Choosing operators to bound an observable: 5 electrons in 5 orbitals of the radical C=C1O[C]=C1F with its C5–F bond stretched to 2.80 Å

The radical C₄H₂FO (SMILES C=C1O[C]=C1F, with its heavy atoms numbered from the left), with its C5–F bond stretched from 1.32 to 2.80 Å. Bond lengths in Å: C4–C5 1.33. We keep 5 electrons in 5 localized ROHF/6-31G orbitals of the doublet, and freeze the other 38. Filled in the mean field: 1 = σ(C5–F), 2 = π(C4–C5). Half filled: 3 = sp(C4). Empty: 4 = σ*(C5–F), 5 = π*(C4–C5).

Let a_p and b_p remove an up and a down electron from orbital p, and E_pq = a_p†a_q + b_p†b_q. Then H = Σ h_pq E_pq + ½ Σ (pq|rs) (E_pq E_rs − δ_qr E_ps) is defined by these rounded integrals, with h_pq = h_qp and (pq|rs) = (qp|rs) = (rs|pq). Any others are set to zero. That can drop small repulsion integrals, apart from their mean field, which we add to h. With that and the rounding, this H is only a model of the active space. Energies are in millihartree.
h11 = −1622, h22 = −1831, h33 = −1717, h44 = −1642, h55 = −1511, h13 = −26, h14 = −122, h25 = 8, h34 = −20
(11|11) = 568, (11|22) = 236, (11|33) = 174, (11|44) = 427, (11|55) = 223, (22|22) = 469, (22|33) = 393, (22|44) = 378, (22|55) = 460, (33|33) = 637, (33|44) = 256, (33|55) = 448, (44|44) = 524, (44|55) = 357, (55|55) = 483
(12|12) = 6, (13|13) = 3, (14|14) = 189, (15|15) = 6, (23|23) = 20, (24|24) = 15, (25|25) = 139, (34|34) = 7, (35|35) = 36, (45|45) = 14
(11|13) = −18, (11|14) = −143, (11|25) = −50, (11|34) = 18, (22|13) = 13, (22|14) = 108, (22|25) = −21, (33|13) = 17, (33|14) = 59, (33|25) = 119, (33|34) = −32, (44|14) = 59, (44|25) = −100, (44|34) = 16, (55|13) = 14, (55|14) = 100, (55|25) = 22, (55|34) = −7
(12|15) = −5, (12|24) = 9, (12|45) = −9, (13|14) = 16, (13|25) = 3, (14|25) = −40, (14|34) = −4, (15|24) = −8, (15|35) = −2, (15|45) = 9, (23|35) = 24, (23|45) = −2, (24|45) = −14, (25|34) = −16, (35|45) = −3

E₀ is the lowest energy of this finite-basis H for 5 electrons with total spin 1/2. ⟨H⟩ is linear in the moments γ_pq = ⟨E_pq⟩ and Γ(pq|rs) = ⟨E_pq E_rs⟩ − δ_qr γ_ps, the spin-free one- and two-electron reduced density matrices (RDMs). As H is real, we can take the state to be real, with γ_pq = γ_qp and Γ(pq|rs) = Γ(rs|pq) = Γ(qp|sr). Minimizing ⟨H⟩ over all values of the moments that meet a chosen set of necessary conditions is a semidefinite program, and gives a lower bound (the variational 2-RDM method, or bootstrap).

Our operators are the excitations E_pq, the triplet excitations M_pq = √6 b_p†a_q, the singlet pairs S_pq = b_q a_p + b_p a_q, the triplet pairs T_pq = √6 a_q a_p, the hole pairs S† and T†, and c_p = √2 a_p and c†. The square roots only clear fractions. Averaging a state over all directions of its spin leaves γ and Γ unchanged, so we always do so, for trial states too. Then γ and Γ determine the averages of our operators' products. Normal ordering gives
⟨E_pq†E_rs⟩ = δ_pr γ_qs + Γ(qp|rs)
⟨M_pq†M_rs⟩ = 3δ_pr γ_qs − Γ(qp|rs) − 2Γ(qs|rp)
⟨S_pq†S_rs⟩ = Γ(pr|qs) + Γ(ps|qr)
For holes, add 2δ_pq w_rs + 2δ_rs w_pq − δ_ps w_rq − δ_rq w_ps to each Γ(pq|rs), where w = δ − γ.

The N-representability conditions that we impose are:
- Sum rules, two for the number of electrons and one for the total spin: Σ γ_pp = 5, Σ_r Γ(pq|rr) = 4γ_pq and Σ Γ(pq|qp) = −4.
- Box bounds: 0 ≤ γ_pp ≤ 2, 0 ≤ Γ(pp|qq) ≤ 4, and any other γ is within ±1 and Γ within ±2.
- ⟨A†A⟩ ≥ 0 for each single operator A above.
- The square O†O has ⟨O†O⟩ ≥ 0 for every real combination O of the operators in a chosen basis, so that their moment matrix ⟨A†B⟩ is positive semidefinite. It has a block for each type of operator, and the constant 1 counts as type E. Complete blocks give the P (S, T), Q (S†, T†) and G (E, M) conditions.

This H is small enough to diagonalize, so we do that first. To make a trial state, we take the main kets of the exact lowest state, and optimize and round their amplitudes. This trial state, which we don't normalize, gives an upper bound. In its kets, pq creates the singlet pair a_p†b_q† + a_q†b_p†, pp creates a_p†b_p†, and a lone p creates a_p†.
ψ = 50|11 22 3⟩ − 19|22 44 3⟩ − 10|11 55 3⟩ + 9|14 22 3⟩ − 5|11 23 5⟩ + 4|44 55 3⟩ + 3|22 33 4⟩ + 3|23 44 5⟩ − 2|12 45 3⟩ − 2|14 55 3⟩ − 2|22 33 1⟩ − |14 23 5⟩
Its energy is U ≈ −5651.485, and its correlation energy, counted from its first ket, is 108. The orbitals hold 1.69, 1.90, 1.00, 0.31 and 0.10 electrons. By the gap we mean U minus the lower bound, and by a gain or loss a rise or fall of the lower bound. We also solve with complete blocks beforehand, and use that bound and E₀ to judge our progress and decide when to stop.

We want to bound X = 0.5Γ(44|44) in the lowest state with this number and spin. It is the probability that orbital 4 holds two electrons, and is 0.121 in ψ. That lowest state has ⟨H⟩ ≤ U, so we add that to the conditions, and find the least and the greatest X that they allow. We start from the 51 operators that come nearest to annihilating ψ, add 14 by a greedy search for the energy's bound, and drop 19 that add little to it. That gives this basis:
Block E: all but E11, E12, E22, E23, E31, E32, E42, E43, E51, E53 and E54
Block M: M11, M21, M22, M23, M24, M25, M34, M41, M44, M52, M54
Block S: S11, S14, S25, S33, S34, S44, S55
Block S†: all but S15†, S34†, S45† and S55†
Block T†: T12†, T23†

We first find the interval that complete blocks allow, so that we can stop if ours gets nearly as narrow. At each step we look for single operators or groups of up to three that would rule out the solution at either end, and shortlist them by cheap estimates that use ψ. We try each candidate by solving for both ends again, and keep the one that narrows the interval most per operator. Those that we show or work through are picked afterwards: the winner, the best for each end and for the energy, and a sample that favours the better ones. We give each with the lowest eigenvalue that its block would have at each end's solution, and with what it would gain for the energy's own lower bound. The ends are rounded outwards, and their rises and falls follow from the rounded ends. Choices are made before rounding, and ties or very near ties are broken arbitrarily. Gains, losses and computed bounds follow from the rounded gaps, so a very small gain or loss shows as zero. Moments, matrix entries, weights and other diagnostics are each rounded from unrounded values, so they can disagree in the last digits, or show as zero when small. Numbers are computed in floating point unless they are called proved. Proved bounds are also rounded outwards, and the proof rounds U up. By the minimizer we mean the optimal moments, taken near their analytic centre if they aren't unique.

Step 1. Now 0.000 ≤ X ≤ 0.571, and the gap is 84.7. We try 24 candidates, and show 9.
The solution with the greatest X has Γ(11|11) = 0.23 (1.63 in ψ), Γ(33|44) = 1.15 (0.31 in ψ), γ11 = 1.04 (1.69 in ψ), γ33 = 1.07, γ44 = 1.15, Γ(11|33) = 1.45, Γ(11|44) = 0.38, Γ(33|33) = 0.14 and Γ(44|44) = 1.14. For O = E33 − 0.8 E11 − 0.3 E44,
⟨O†O⟩ = [γ33 + Γ(33|33)] + 0.64[γ11 + Γ(11|11)] + 0.09[γ44 + Γ(44|44)] − 1.6Γ(11|33) − 0.6Γ(33|44) + 0.48Γ(11|44) = 1.21 + 0.81 + 0.21 − 2.32 − 0.69 + 0.18 = −0.60, against 0.32 in ψ.
add | eigenvalue at the least X | at the greatest | rise of the least X | fall of the greatest | gain for the energy
E11 | −0.49 | −0.43 | 0.000 | 0.073 | 13.4
E12 | −1.2 | −1.4 | 0.000 | 0.063 | 18.0
E51 | −1.2 | −1.6 | 0.000 | 0.031 | 10.7
E54 | −1.2 | −1.3 | 0.000 | 0.057 | 17.7
M14 | −1.8 | −1.9 | 0.000 | 0.049 | 12.5
M35, M42 | −0.040 | −1.4 | 0.000 | 0.014 | 1.2
M35, M51 | −3.5 | −4.6 | 0.000 | 0.020 | 10.7
S13 | −2.6 | −3.6 | 0.000 | 0.023 | 7.9
T45† | −0.33 | −1.4 | 0.000 | 0.020 | 3.2
We keep E11, which counts the electrons in σ(C5–F).

Step 2. Now 0.000 ≤ X ≤ 0.498, and the gap is 71.3. We try 20 candidates, and show 6.
The solution with the greatest X has Γ(12|54) = 1.53 (0.06 in ψ; coefficient −18 in ⟨H⟩, counting every term with this moment), γ22 = 1.64, γ55 = 0.15, Γ(12|21) = −1.12 and Γ(45|54) = −0.03. For O = E45 − 0.9 E12,
⟨O†O⟩ = [γ55 + Γ(45|54)] + 0.81[γ22 + Γ(12|21)] − 1.8Γ(12|54) = 0.12 + 0.42 − 2.75 = −2.21, against 0.22 in ψ.
add | at the least | at the greatest | rise | fall | energy
E12 | −1.2 | −1.2 | 0.000 | 0.069 | 19.6
M14 | −2.1 | −1.9 | 0.000 | 0.058 | 12.8
M15, M53 | −4.4 | −5.0 | 0.000 | 0.035 | 10.4
M35, M51 | −3.8 | −4.5 | 0.000 | 0.023 | 7.1
S55† | −2.1 | −2.5 | 0.000 | 0.035 | 10.5
T23, T45 | −0.60 | −1.2 | 0.000 | 0.006 | 0.2
We keep E12, which moves an electron from π(C4–C5) to σ(C5–F).

Step 3. Now 0.000 ≤ X ≤ 0.429, and the gap is 51.7. We try 21 candidates, and show 7.
The solution with the greatest X has Γ(23|35) = −0.55 (−0.22 in ψ; coefficient 48 in ⟨H⟩), Γ(23|45) = 0.41 (0.00 in ψ; coefficient −4 in ⟨H⟩), γ22 = 1.76, γ25 = 0.13, γ55 = 0.13, Γ(23|32) = −0.68, Γ(35|53) = −0.11, Γ(35|54) = 0.04 and Γ(45|54) = −0.01. For O = E35 − 0.7 E45 + 0.5 E32,
⟨O†O⟩ = [γ55 + Γ(35|53)] + 0.49[γ55 + Γ(45|54)] + 0.25[γ22 + Γ(23|32)] − 1.4Γ(35|54) + [γ25 + Γ(23|35)] − 0.7Γ(23|45) = 0.02 + 0.06 + 0.27 − 0.06 − 0.42 − 0.29 = −0.42, against 0.20 in ψ.
add | at the least | at the greatest | rise | fall | energy
E32 | −0.18 | −0.24 | 0.000 | 0.017 | 2.8
E43 | −0.70 | −0.85 | 0.000 | 0.073 | 11.0
M35, M51 | −4.0 | −4.5 | 0.000 | 0.027 | 6.8
S45† | −0.49 | −1.2 | 0.000 | 0.009 | 3.4
S55† | −2.2 | −2.6 | 0.000 | 0.036 | 9.1
T23, T35, T45 | −0.84 | −0.42 | 0.000 | 0.008 | 0.9
T23, T45 | −0.72 | −0.36 | 0.000 | 0.006 | 0.6
We keep E43, which moves an electron from sp(C4) to σ*(C5–F).

Step 4. Now 0.000 ≤ X ≤ 0.356, and the gap is 40.7. We try 22 candidates, and show 7.
The solution with the greatest X has Γ(24|35) = 0.86 (0.00 in ψ; coefficient 0 in ⟨H⟩). For A = S23† and B = S45†,
⟨A†A⟩ = 2 − γ22 − γ33 + Γ(22|33) + Γ(23|32) = 0.46
⟨A†B⟩ = Γ(24|35) + Γ(25|34) = 1.06, ⟨B†B⟩ = 2 − γ44 − γ55 + Γ(44|55) + Γ(45|54) = 1.09
So O = A − 0.7B has ⟨O†O⟩ = −0.49, against 0.87 in ψ.
add | at the least | at the greatest | rise | fall | energy
E31 | −0.46 | −0.27 | 0.004 | 0.010 | 2.5
E51 | −1.5 | −1.5 | 0.002 | 0.032 | 8.0
E54 | −0.20 | −0.063 | 0.000 | 0.003 | 1.1
M15, M32 | −0.17 | −0.14 | 0.000 | 0.000 | 0.1
S13 | −3.5 | −3.7 | 0.002 | 0.033 | 9.0
S45† | −0.17 | −0.56 | 0.000 | 0.003 | 0.6
S55† | −2.4 | −2.6 | 0.004 | 0.034 | 9.6
We keep S55†, which puts a singlet pair into π*(C4–C5).

Step 5. Now 0.004 ≤ X ≤ 0.322, and the gap is 31.1. We try 24 candidates, and show 9.
The solution with the greatest X has Γ(24|35) = 0.81 (0.00 in ψ; coefficient 0 in ⟨H⟩). For A = S23†, B = S45† and C = S35†,
⟨A†A⟩ = 2 − γ22 − γ33 + Γ(22|33) + Γ(23|32) = 0.38
⟨A†B⟩ = Γ(24|35) + Γ(25|34) = 0.98, ⟨B†B⟩ = 2 − γ44 − γ55 + Γ(44|55) + Γ(45|54) = 1.16
⟨A†C⟩ = −γ25 + Γ(23|35) + Γ(25|33) = −0.56, ⟨B†C⟩ = −γ34 + Γ(34|55) + Γ(35|54) = −0.07, ⟨C†C⟩ = 2 − γ33 − γ55 + Γ(33|55) + Γ(35|53) = 0.81
So O = A − 0.6B + 0.4C has ⟨O†O⟩ = −0.66, against 0.64 in ψ.
add | at the least | at the greatest | rise | fall | energy
E31 | −0.42 | −0.37 | 0.009 | 0.012 | 3.1
E32 | −0.36 | −0.36 | 0.005 | 0.022 | 5.6
E42 | −0.12 | −0.50 | 0.002 | 0.012 | 1.3
E53 | −0.36 | −0.56 | 0.001 | 0.005 | 0.9
E54 | −0.15 | −0.089 | 0.001 | 0.006 | 0.8
M51, M53 | −0.23 | −0.43 | 0.001 | 0.005 | 1.3
M53 | −0.16 | −0.29 | 0.000 | 0.002 | 0.7
S23, S35, S45 | −0.36 | −0.71 | 0.006 | 0.023 | 5.7
S45† | −0.20 | −0.52 | 0.001 | 0.004 | 0.7
We keep E32, which moves an electron from π(C4–C5) to sp(C4).

Step 6. Now 0.009 ≤ X ≤ 0.300, and the gap is 25.51. We try 25 candidates, and show 9.
The solution with the greatest X has Γ(11|11) = 1.11 (1.63 in ψ) and γ44 = 0.66 (0.31 in ψ). For A = S11†, B = S34† and C = S44†,
⟨A†A⟩ = 4 − 4γ11 + 2Γ(11|11) = 0.79
⟨A†B⟩ = 2Γ(13|14) = −0.55, ⟨B†B⟩ = 2 − γ33 − γ44 + Γ(33|44) + Γ(34|43) = 0.90
⟨A†C⟩ = 2Γ(14|14) = −1.40, ⟨B†C⟩ = −2γ34 + 2Γ(34|44) = −0.44, ⟨C†C⟩ = 4 − 4γ44 + 2Γ(44|44) = 2.55
So O = A + 0.6B + 0.6C has ⟨O†O⟩ = −0.62, against 0.35 in ψ.
add | at the least | at the greatest | rise | fall | energy
E31 | −0.29 | −0.21 | 0.012 | 0.011 | 2.05
E51 | −0.17 | −0.13 | 0.002 | 0.006 | 0.91
M15, M53 | −0.72 | −0.34 | 0.001 | 0.002 | 0.33
M31 | −0.032 | −0.091 | 0.000 | 0.006 | 0.13
M33 | −0.085 | −0.16 | 0.001 | 0.007 | 1.47
M42, M53 | −0.15 | −0.18 | 0.000 | 0.001 | 0.11
S22 | −0.14 | −0.089 | 0.005 | 0.006 | 1.40
S34† | −0.72 | −0.50 | 0.012 | 0.019 | 2.09
S45† | −0.14 | −0.23 | 0.002 | 0.006 | 1.48
We keep S34†, which puts a singlet pair into sp(C4) and σ*(C5–F).

Step 7. Now 0.021 ≤ X ≤ 0.281, and the gap is 23.42. We try 26 candidates, and show 11.
The solution with the greatest X has Γ(44|44) = 0.56 (0.24 in ψ) and Γ(45|54) = 0.06 (−0.01 in ψ; coefficient 14 in ⟨H⟩). For A = M44, B = M55 and C = M41,
⟨A†A⟩ = 3γ44 − 3Γ(44|44) = 0.24
⟨A†B⟩ = −Γ(44|55) − 2Γ(45|54) = −0.19, ⟨B†B⟩ = 3γ55 − 3Γ(55|55) = 0
⟨A†C⟩ = 3γ14 − 3Γ(14|44) = 0.94, ⟨B†C⟩ = −Γ(14|55) − 2Γ(15|54) = 0.01, ⟨C†C⟩ = 3γ11 − 2Γ(11|44) − Γ(14|41) = 3.77
So O = A + B − 0.2C has ⟨O†O⟩ = −0.37, against 0.081 in ψ.
add | at the least | at the greatest | rise | fall | energy
E23 | −0.048 | −0.067 | 0.001 | 0.001 | 0.32
E42 | −0.22 | −0.15 | 0.004 | 0.011 | 1.87
M13 | −0.056 | −0.017 | 0.000 | 0.001 | 0.05
M15, M53 | −0.22 | −0.45 | 0.001 | 0.003 | 0.27
M33 | −0.13 | −0.19 | 0.003 | 0.012 | 2.43
M43 | −0.20 | −0.076 | 0.000 | 0.001 | 0.08
M51 | −0.021 | −0.091 | 0.000 | 0.001 | 0.01
M55 | −0.060 | −0.20 | 0.001 | 0.003 | 0.30
S13 | −0.42 | −0.50 | 0.005 | 0.005 | 1.33
S22 | −0.15 | −0.12 | 0.005 | 0.005 | 1.35
S45† | −0.17 | −0.12 | 0.003 | 0.004 | 1.65
We keep E42, which moves an electron from π(C4–C5) to σ*(C5–F).

Step 8. Now 0.025 ≤ X ≤ 0.270, and the gap is 21.55. We try 22 candidates, and show 7.
The solution with the greatest X has Γ(13|25) = −0.36 (0.00 in ψ; coefficient 6 in ⟨H⟩) and Γ(22|44) = 1.08 (0.57 in ψ). For A = M23, B = M24 and C = M51,
⟨A†A⟩ = 3γ33 − 2Γ(22|33) − Γ(23|32) = 0.04
⟨A†B⟩ = 3γ34 − 2Γ(22|34) − Γ(23|42) = 0.02, ⟨B†B⟩ = 3γ44 − 2Γ(22|44) − Γ(24|42) = 0.22
⟨A†C⟩ = −2Γ(13|25) − Γ(15|23) = 0.58, ⟨B†C⟩ = −2Γ(14|25) − Γ(15|24) = −0.46, ⟨C†C⟩ = 3γ11 − 2Γ(11|55) − Γ(15|51) = 3.76
So O = A − 0.4B − 0.2C has ⟨O†O⟩ = −0.10, against 0.29 in ψ.
add | at the least | at the greatest | rise | fall | energy
E23, E51, E53 | −0.12 | −0.17 | 0.004 | 0.011 | 2.08
M33 | −0.12 | −0.20 | 0.002 | 0.012 | 2.24
M51 | 0 | −0.10 | 0.000 | 0.002 | 0.03
S13 | −0.32 | −0.47 | 0.004 | 0.005 | 1.01
S22 | −0.12 | −0.11 | 0.003 | 0.004 | 1.11
S45† | −0.11 | −0.081 | 0.002 | 0.003 | 1.39
T14, T25 | −0.027 | −0.051 | 0.001 | 0.001 | 0.46
We keep M33, which flips the spin in sp(C4).

Step 9. Now 0.027 ≤ X ≤ 0.258, and the gap is 19.31. We try 22 candidates, and show 9.
The solution with the greatest X has Γ(22|44) = 1.04 (0.57 in ψ) and γ34 = 0.12 (0.02 in ψ; coefficient −40 in ⟨H⟩). For A = M23, B = M24, C = M51 and D = M42,
⟨A†A⟩ = 3γ33 − 2Γ(22|33) − Γ(23|32) = 0.17
⟨A†B⟩ = 3γ34 − 2Γ(22|34) − Γ(23|42) = 0.086, ⟨B†B⟩ = 3γ44 − 2Γ(22|44) − Γ(24|42) = 0.21
⟨A†C⟩ = −2Γ(13|25) − Γ(15|23) = 0.56, ⟨B†C⟩ = −2Γ(14|25) − Γ(15|24) = −0.48, ⟨C†C⟩ = 3γ11 − 2Γ(11|55) − Γ(15|51) = 3.79
⟨A†D⟩ = −3Γ(23|24) = −0.22, ⟨B†D⟩ = −3Γ(24|24) = 0.44, ⟨C†D⟩ = −2Γ(12|45) − Γ(15|42) = −0.03, ⟨D†D⟩ = 3γ22 − 2Γ(22|44) − Γ(24|42) = 4.00
So O = A − 0.9B − 0.3C + 0.2D has ⟨O†O⟩ = −0.15, against 0.69 in ψ.
add | at the least | at the greatest | rise | fall | energy
E51 | −0.048 | −0.10 | 0.002 | 0.004 | 0.69
E54 | −0.085 | −0.068 | 0.004 | 0.003 | 0.41
M15, M32, M53 | −0.21 | −0.36 | 0.001 | 0.002 | 0.22
M15, M35, M53 | −0.24 | −0.29 | 0.001 | 0.002 | 0.24
M15, M51, M53 | −0.21 | −0.31 | 0.001 | 0.002 | 0.20
M42, M51 | −0.033 | −0.10 | 0.000 | 0.001 | 0.00
M43 | −0.022 | −0.055 | 0.001 | 0.003 | 0.29
S13 | −0.33 | −0.38 | 0.005 | 0.006 | 1.43
S22 | −0.13 | −0.12 | 0.005 | 0.005 | 1.64
We keep S13, which takes a singlet pair from σ(C5–F) and sp(C4).

Step 10. Now 0.032 ≤ X ≤ 0.252, and the gap is 17.88. We try 24 candidates, and show 7.
The solution with the greatest X has Γ(24|42) = −0.52 (−0.29 in ψ; coefficient 15 in ⟨H⟩) and γ34 = 0.12 (0.02 in ψ; coefficient −40 in ⟨H⟩). For A = E23, B = E24 and C = E21,
⟨A†A⟩ = γ33 + Γ(23|32) = 0.10
⟨A†B⟩ = γ34 + Γ(23|42) = 0.12, ⟨B†B⟩ = γ44 + Γ(24|42) = 0.05
⟨A†C⟩ = γ13 + Γ(12|23) = 0.13, ⟨B†C⟩ = γ14 + Γ(12|24) = −0.04, ⟨C†C⟩ = γ11 + Γ(12|21) = 0.14
So O = A − 0.9B − 0.7C has ⟨O†O⟩ = −0.24, against 0.15 in ψ.
add | at the least | at the greatest | rise | fall | energy
E23 | −0.027 | −0.12 | 0.000 | 0.001 | 0.16
E31 | −0.039 | −0.16 | 0.000 | 0.001 | 0.38
E54 | −0.063 | −0.049 | 0.003 | 0.001 | 0.25
M15, M32, M35 | −0.11 | −0.19 | 0.000 | 0.002 | 0.29
M43 | −0.019 | −0.062 | 0.000 | 0.003 | 0.26
S22 | −0.12 | −0.13 | 0.004 | 0.005 | 1.64
S15† | −0.031 | −0.047 | 0.000 | 0.001 | 0.36
We keep S22, which takes a singlet pair from π(C4–C5).

Step 11. Now 0.036 ≤ X ≤ 0.247, and the gap is 16.24. We try 22 candidates, and show 10.
The solution with the greatest X has Γ(44|44) = 0.49 (0.24 in ψ) and γ11 = 1.43 (1.69 in ψ). For A = M55, B = M44 and C = M11,
⟨A†A⟩ = 3γ55 − 3Γ(55|55) = 0
⟨A†B⟩ = −Γ(44|55) − 2Γ(45|54) = −0.09, ⟨B†B⟩ = 3γ44 − 3Γ(44|44) = 0.22
⟨A†C⟩ = −Γ(11|55) − 2Γ(15|51) = −0.06, ⟨B†C⟩ = −Γ(11|44) − 2Γ(14|41) = −0.22, ⟨C†C⟩ = 3γ11 − 3Γ(11|11) = 0.35
So O = A + 0.6B + 0.5C has ⟨O†O⟩ = −0.13, against 0.081 in ψ.
add | at the least | at the greatest | rise | fall | energy
E23 | −0.041 | −0.088 | 0.000 | 0.000 | 0.17
E23, E53 | −0.10 | −0.14 | 0.003 | 0.005 | 1.12
M13 | −0.044 | −0.039 | 0.000 | 0.001 | 0.12
M14 | −0.31 | −0.023 | 0.003 | 0.000 | 0.71
M43 | −0.025 | −0.065 | 0.000 | 0.004 | 0.29
M55 | −0.094 | −0.13 | 0.001 | 0.003 | 0.28
S12, S45 | −0.090 | −0.032 | 0.001 | 0.000 | 0.16
S23, S35 | −0.034 | −0.021 | 0.001 | 0.001 | 0.29
S23, S35, S45 | −0.080 | −0.10 | 0.002 | 0.004 | 1.08
S45† | −0.082 | −0.080 | 0.002 | 0.004 | 1.18
We keep S45†, which puts a singlet pair into σ*(C5–F) and π*(C4–C5).

Step 12. Now 0.038 ≤ X ≤ 0.243, and the gap is 15.06. We try 22 candidates, and show 8.
The solution with the least X has Γ(11|11) = 1.84 (1.63 in ψ) and γ44 = 0.13 (0.31 in ψ). For A = M11, B = M14 and C = M33,
⟨A†A⟩ = 3γ11 − 3Γ(11|11) = 0.10
⟨A†B⟩ = 3γ14 − 3Γ(11|14) = −0.180, ⟨B†B⟩ = 3γ44 − 2Γ(11|44) − Γ(14|41) = 0.26
⟨A†C⟩ = −Γ(11|33) − 2Γ(13|31) = −0.01, ⟨B†C⟩ = −2Γ(13|34) − Γ(14|33) = −0.52, ⟨C†C⟩ = 3γ33 − 3Γ(33|33) = 2.91
So O = A + 0.8B + 0.1C has ⟨O†O⟩ = −0.078, against 0.12 in ψ.
add | at the least | at the greatest | rise | fall | energy
E23, E53 | −0.10 | −0.10 | 0.002 | 0.004 | 0.78
E51 | −0.012 | −0.0040 | 0.001 | 0.000 | 0.01
E53 | −0.0085 | −0.0031 | 0.001 | 0.000 | 0.07
M14 | −0.26 | −0.081 | 0.002 | 0.001 | 0.44
M43 | −0.020 | −0.052 | 0.000 | 0.004 | 0.23
M55 | −0.11 | −0.14 | 0.001 | 0.002 | 0.22
S12, S35, S45 | −0.064 | −0.047 | 0.001 | 0.000 | 0.06
T35† | −0.0032 | −0.021 | 0.000 | 0.000 | 0.01
We keep M43, which moves an electron from sp(C4) to σ*(C5–F) and flips its spin.

Step 13. Now 0.038 ≤ X ≤ 0.239, and the gap is 14.83. We try 21 candidates, and show 11.
The solution with the greatest X has Γ(12|54) = 0.30 (0.06 in ψ; coefficient −18 in ⟨H⟩) and Γ(14|14) = −0.77 (−0.63 in ψ; coefficient 189 in ⟨H⟩). For A = M25, B = M14, C = M41 and D = M52,
⟨A†A⟩ = 3γ55 − 2Γ(22|55) − Γ(25|52) = 0.35
⟨A†B⟩ = −2Γ(12|54) − Γ(14|52) = −0.53, ⟨B†B⟩ = 3γ44 − 2Γ(11|44) − Γ(14|41) = 1.41
⟨A†C⟩ = −Γ(14|25) − 2Γ(15|24) = −0.49, ⟨B†C⟩ = −3Γ(14|14) = 2.30, ⟨C†C⟩ = 3γ11 − 2Γ(11|44) − Γ(14|41) = 4.05
⟨A†D⟩ = −3Γ(25|25) = 1.23, ⟨B†D⟩ = −Γ(14|25) − 2Γ(15|24) = −0.49, ⟨C†D⟩ = −2Γ(12|54) − Γ(14|52) = −0.53, ⟨D†D⟩ = 3γ22 − 2Γ(22|55) − Γ(25|52) = 5.53
So O = A + 0.8B − 0.4C − 0.2D has ⟨O†O⟩ = −0.23, against 0.13 in ψ.
add | at the least | at the greatest | rise | fall | energy
E23 | −0.053 | −0.054 | 0.001 | 0.000 | 0.17
E31 | −0.039 | −0.17 | 0.001 | 0.001 | 0.35
E51 | −0.012 | −0.0037 | 0.001 | 0.000 | 0.01
E53 | −0.0090 | −0.0034 | 0.001 | 0.000 | 0.07
M13 | −0.10 | −0.018 | 0.001 | 0.000 | 0.11
M14 | −0.25 | −0.15 | 0.002 | 0.001 | 0.35
M31 | −0.084 | −0.043 | 0.001 | 0.001 | 0.39
M55 | −0.11 | −0.21 | 0.001 | 0.003 | 0.22
S12, S35, S45 | −0.067 | −0.040 | 0.001 | 0.000 | 0.05
S23, S35, S45 | −0.061 | −0.032 | 0.002 | 0.002 | 0.58
T45† | −0.0043 | −0.00024 | 0.000 | 0.000 | 0.01
We keep M55, which flips the spin in π*(C4–C5).

Step 14. Now 0.039 ≤ X ≤ 0.236, and the gap is 14.61. We try 19 candidates, and show 6.
The solution with the greatest X has Γ(12|21) = −1.30 (−1.60 in ψ; coefficient 6 in ⟨H⟩) and γ11 = 1.44 (1.69 in ψ). For A = M11, B = M22, C = M31 and D = M41,
⟨A†A⟩ = 3γ11 − 3Γ(11|11) = 0.341
⟨A†B⟩ = −Γ(11|22) − 2Γ(12|21) = −0.120, ⟨B†B⟩ = 3γ22 − 3Γ(22|22) = 0.115
⟨A†C⟩ = −3Γ(11|13) = −0.23, ⟨B†C⟩ = −2Γ(12|23) − Γ(13|22) = −0.22, ⟨C†C⟩ = 3γ11 − 2Γ(11|33) − Γ(13|31) = 2.31
⟨A†D⟩ = −3Γ(11|14) = −0.95, ⟨B†D⟩ = −2Γ(12|24) − Γ(14|22) = 0.08, ⟨C†D⟩ = −2Γ(11|34) − Γ(13|41) = −0.18, ⟨D†D⟩ = 3γ11 − 2Γ(11|44) − Γ(14|41) = 4.07
So O = A + B + 0.2C + 0.2D has ⟨O†O⟩ = −0.071, against 0.14 in ψ.
add | at the least | at the greatest | rise | fall | energy
M31 | −0.073 | −0.061 | 0.001 | 0.002 | 0.41
E23, E53 | −0.078 | −0.10 | 0.003 | 0.004 | 0.78
S23, S35, S45 | −0.043 | −0.034 | 0.002 | 0.003 | 0.60
S15† | −0.025 | −0.017 | 0.001 | 0.001 | 0.24
T15† | −0.0030 | −0.000018 | 0.000 | 0.000 | 0.00
T45† | −0.0029 | −0.00090 | 0.000 | 0.000 | 0.00
We keep M31, which moves an electron from σ(C5–F) to sp(C4) and flips its spin.

Step 15. Now 0.040 ≤ X ≤ 0.234, and the gap is 14.20. We try 18 candidates, and show 7.
The solution with the least X has γ44 = 0.16 (0.31 in ψ). For A = E24, B = E51 and C = E32,
⟨A†A⟩ = γ44 + Γ(24|42) = 0.0045
⟨A†B⟩ = Γ(15|24) = 0.132, ⟨B†B⟩ = γ11 + Γ(15|51) = 1.75
⟨A†C⟩ = Γ(23|24) = 0.053, ⟨B†C⟩ = Γ(15|32) = 0.00, ⟨C†C⟩ = γ22 + Γ(23|32) = 0.91
So O = A − 0.1B − 0.06C has ⟨O†O⟩ = −0.0075, against 0.027 in ψ.
add | at the least | at the greatest | rise | fall | energy
E23, E53 | −0.082 | −0.11 | 0.003 | 0.003 | 0.68
E31 | −0.043 | −0.069 | 0.001 | 0.001 | 0.37
E51 | −0.011 | −0.00012 | 0.000 | 0.000 | 0.00
E53 | −0.0054 | −0.0032 | 0.000 | 0.000 | 0.05
M14 | −0.14 | −0.025 | 0.001 | 0.001 | 0.38
T14, T25 | −0.000039 | −0.023 | 0.000 | 0.001 | 0.05
T24† | −0.0050 | −0.0050 | 0.000 | 0.000 | 0.00
We keep E23 and E53.

We have added 16 operators. We stop here, because little is left to gain in this way. A greedy search for the energy's bound, in which we allow larger groups, would have added E11, E12, E23, E31, E32, E42, E43, E53, M14, M31, M33, S13, S22, S34†, S45† and S55† instead.
basis | least X | greatest X | energy's gap
chosen for X | 0.043 | 0.231 | 13.52
chosen for the energy | 0.043 | 0.236 | 13.30
complete | 0.046 | 0.223 | 11.61

For a proof, we bound H + fX from below with our basis, where 1/|f| is about the multiplier of the energy condition at each end. The certificates, rounded to rational numbers and verified in exact arithmetic, prove that in every state with this number and spin:
⟨H⟩ + 420X ≥ −5633.40, so ⟨H⟩ ≤ −5651.48 gives X ≥ 0.043.
⟨H⟩ − 220X ≥ −5702.18, so ⟨H⟩ ≤ −5651.48 gives X ≤ 0.231.
So we have proved 0.043 ≤ X ≤ 0.231 in the lowest state of this H with this number and spin. The exact state from our earlier diagonalization has X ≈ 0.118.